7 particles with the logarithmic repulsion −ln r in a periodic 2D cell

7 identical classical particles lie in a periodic cell of area 7, which is a 1 : 3 rectangle. They and their images interact by v(r) = −ln r, in a uniform neutralizing background. Enclose e₀, the least value of the energy per particle e.

Bounds, including those on the frustration, are rounded outwards (lower ones down, upper ones up). Gaps come from the printed bounds.

The edges are 1.528, 4.583, and the wave exp(2πik·x) with indices (n₁ n₂) has k² = q/21, where q = 9n₁² + n₂². Take Ewald's split v = s + w with s = ½E₁(πr²), and let a hat denote the Fourier transform. Then e = b + ½ Σ s(r) + ½ Σ m ŵ(k). The first sum is over a particle's partners and images, averaged over particles, and the second over k ≠ 0, with m = |Σ exp(2πik·x)|²/49. The constant is b = [−ŝ(0) − w(0)]/2 = −0.68049. Both sums are nonnegative, so e₀ ≥ −0.6805.

A Bravais lattice fits if its reciprocal basis has integer indices with determinant ±7. The best found are:
basis | q | first three r (partners) | ½ Σ s | ½ Σ m ŵ | e, at most
(1 3) (1 −4) | 18, 25 | 0.926 (2), 1.091 (2), 1.327 (2) | 0.0126 | 0.0161 | −0.6517
(1 2) (1 −5) | 13, 34 | 0.787 (2), 1.272 (2), 1.464 (2) | 0.0271 | 0.0375 | −0.6158
(1 1) (1 −6) | 10, 45 | 0.69 (2), 1.38 (2), 1.464 (2) | 0.0506 | 0.0752 | −0.5546
(1 0) (0 7) | 9, 49 | 0.655 (2), 1.309 (2), 1.528 (2) | 0.0635 | 0.0971 | −0.519
None of 304 numerical descents beats the first.

Following Delsarte and Yudin, move a function g(x) = Σ g_k cos(2πk·x)/7 from the first sum to the second. Both stay nonnegative if g lies below s summed over images and g_k ≥ −ŵ(k), and the bound rises by [g₀ − g(0)]/2. Linear programs find g, and Taylor bounds on boxes prove the inequality. Gaps are relative to the 0.0288 between b and the upper bound. Unused waves have g_k = 0, so their ½ Σ m ŵ is dropped, which is listed for the best trial on the same scale. The relaxed (dual) optimum can give an unused wave an impossible m ≤ −0.002, and the first with k² < 5.5 is named.
q up to | waves | lower bound | gap | dropped | violated | seconds
4 | 4 | −0.6766 | 86% | 56% | m(0 3) = −0.60 | 0.1
13 | 16 | −0.6704 | 65% | 56% | m(0 4) = −0.29 | 0.1
18 | 22 | −0.6612 | 33% | 12% | m(1 5) = −0.30 | 0.2
45 | 52 | −0.6549 | 11% | 0.16% | m(1 7) = −0.26 | 0.2
64 | 68 | −0.6546 | 10% | under 0.1% | m(1 8) = −0.24 | 0.3
100 | 110 | −0.6544 | 9.4% | under 0.1% | m(3 5) = −0.011 | 0.3
So −0.6544 ≤ e₀ ≤ −0.6517.

Some waves of the best certificate, with m averaged over those related by symmetry (uncertified; 0 means zero within the solvers' tolerance):
indices | number | q | k | ŵ | ŵ + g_k | m, relaxed | m, trial
(0 1) | 2 | 1 | 0.218 | 2.88 | 2.86 | 0 | 0
(0 2) | 2 | 4 | 0.436 | 0.459 | 0.436 | 0 | 0
(0 3) | 2 | 9 | 0.655 | 0.0966 | 0.0772 | 0 | 0
(1 0) | 2 | 9 | 0.655 | 0.0966 | 0.0627 | 0 | 0
(1 1) | 4 | 10 | 0.690 | 0.0749 | 0.0437 | 0 | 0
(1 2) | 4 | 13 | 0.787 | 0.0368 | 0.0134 | 0 | 0
(0 4) | 2 | 16 | 0.873 | 0.0191 | 0.00857 | 0 | 0
(1 3) | 4 | 18 | 0.926 | 0.0126 | 0 | 0.40 | 0.50
(0 5) | 2 | 25 | 1.091 | 0.00318 | 0 | 0.085 | 0
(1 4) | 4 | 25 | 1.091 | 0.00318 | 0 | 0.63 | 0.50
(1 5) | 4 | 34 | 1.272 | 0.000608 | 0.0023 | 0 | 0
(0 6) | 2 | 36 | 1.309 | 0.000425 | 9.0×10⁻⁵ | 0 | 0
(2 0) | 2 | 36 | 1.309 | 0.000425 | 0 | 0.85 | 0
Over all waves, and from unrounded values, the trial's ½ Σ (ŵ + g_k) m is under 1% of the gap, and its pairs' s − g is the rest.

The infinite triangular crystal has e = −0.66056. This cell provably frustrates it, by between 0.0061 and 0.0089 per particle.